Two-mode Dicke model of 10 + 2 qubits with a direct dipole coupling

Qubits with Pauli matrices X, Y, Z form groups of N = 10 and 2, and Σₛ sums over group s. They couple to two untruncated modes through q = a + a†, q′ = b + b† and yₛ = ΣₛXᵢ/√Nₛ. In units of a's quantum,
H = a†a + 2.25b†b + 0.125Σ₁Zᵢ + 0.5Σ₂Zᵢ + 0.6qy₁ + 0.2qy₂ − 0.25q′y₁ + 0.25q′y₂ + 0.25y₁y₂.
Enclose the ground energy E over all spin sectors, and ⟨q²⟩.

Bounds are rounded outwards (lower ones down, upper ones up), and product states' energies are rounded up. Gaps come from the printed numbers.

With |A|² = A†A, a†a = |a − a†|²/4 + q²/4 − 1/2, so the commuting coordinates x = (q, q′, y₁, y₂) have the potential xᵀKx/4, with K = [1, 0, 1.2, 0.4; 0, 2.25, −0.5, 0.5; 1.2, −0.5, 0, 0.5; 0.4, 0.5, 0.5, 0]. The qubits' splittings are Δ = 0.25, 1. If each group were an oscillator (Holstein–Primakoff), the squared frequencies would be the eigenvalues of diag(1, 2.25, 0.25, 1)(K + diag(0, 0, 0.25, 1)), so z⁴ − 7.125z³ + 10.28078125z² − 1.476875z − 1.22203125 = 0 and z ≈ −0.262, 0.555, 1.61, 5.22. A negative root means that ⟨X⟩ = 0 is unstable at large N, so there is no estimate. A product state with ⟨X⟩ = 0.987, −0.361, and each mode in its best Gaussian state, gives E ≤ −5.0332. Ritz's method on 16368 permutation-symmetric states about ⟨X⟩ = 0 gives E ≤ −5.0728, a gain of C ≈ 0.0396.

From below, subtract |A|²/4 for one operator A on each mode and each qubit, as if the ground state were a Gaussian in x.
For a: A = (a − a†) + 0.9804q − 0.0082q′ + 1.1513y₁ + 0.2135y₂. Its commutator leaves (0.9804 − 1)/2 = −0.0098.
For b: A = 1.5(b − b†) − 0.0124q + 1.4931q′ − 0.3599y₁ + 0.2395y₂. Its commutator leaves (2.23965 − 2.25)/2 = −0.005175.
For a qubit of group 1: A = −icY + 1.2536(X − y₁/√10) + (0.0492q − 0.0103q′ + 0.0656y₁ + 0.0161y₂)/√10. Its own X has the weight 1.2536 + (0.0656 − 1.2536)/10 = 1.1348, so c = 0.25/1.1348 ≈ 0.22030 makes the commutator supply 0.125Z. In the sum over the group, Σ(X − y/√N)² = N − y² and its cross terms cancel, so the group costs 10(c² + 1.2536²)/4 ≤ 4.0502.
For a qubit of group 2: A = −icY + 1.0642(X − y₂/√2) + (0.1901q + 0.1423q′ + 0.3345y₁ + 1.0144y₂)/√2. Its own X has the weight 1.0642 + (1.0144 − 1.0642)/2 = 1.0393, so c = 1/1.0393 ≈ 0.96219, and the cost is 2(c² + 1.0642²)/4 ≤ 1.0292.
Let W's rows be the linear forms in x that end each A. What is left of K is
K + diag(0, 0, 1.2536², 1.0642²) − WᵀW = [0.00010343, 0.00000925, −0.00001325, 0.00002484; 0.00000925, 0.00022977, −0.00011632, −0.00003004; −0.00001325, −0.00011632, 0.00029965, 0.00002054; 0.00002484, −0.00003004, 0.00002054, 0.00031257].
That is positive semidefinite, with the nonzero pivots 1.0e-4, 2.3e-4, 2.4e-4, 3.0e-4, so E ≥ −0.0098 − 0.005175 − 4.0502 − 1.0292 = −5.094375.

With more digits, and with parts of W left out:
restriction | lower bound | gap/C | time
no x in the modes' A (adiabatic) | −6.660 | 40 | 20 ms
W diagonal | −6.484 | 36 | 20 ms
no q or q′ in the qubits' A | −5.119 | 1.2 | 20 ms
no y in the modes' A | −5.667 | 15 | 20 ms
no restriction | −5.0931 | 0.51 | 20 ms

Re-optimized squares give H + 0.01q² ≥ −4.9626 and H − 0.01q² ≥ −5.2359. Subtracting E ≤ −5.0728 and dividing shows 11.02 ≤ ⟨q²⟩ ≤ 16.31 in the ground state, where a's vacuum has 1.

With one thing changed, and C taken afresh in each row:
change | product state's ⟨X⟩ | its energy | oscillator estimate | E | gap/C
mode–qubit couplings × 0.25 | 0.538, −0.503 | −2.278 | unstable | [−2.368, −2.355] | 0.17
× 0.5 | 0.878, −0.645 | −2.640 | unstable | [−2.710, −2.670] | 1.3
× 0.75 | 0.965, −0.584 | −3.565 | unstable | [−3.619, −3.589] | 1.3
× 1.5 | 0.998, 0.77 | −10.155 | unstable | [−10.215, −10.190] | 0.71
× 2 | 0.999, 0.955 | −18.4082 | unstable | [−18.4378, −18.4173] | 2.3
each N × 4 | 0.987, −0.361 | −20.132 | unstable | [−20.192, −20.172] | 0.50
each N × 20 | 0.987, −0.361 | −100.664 | unstable | [−100.723, −100.704] | 0.48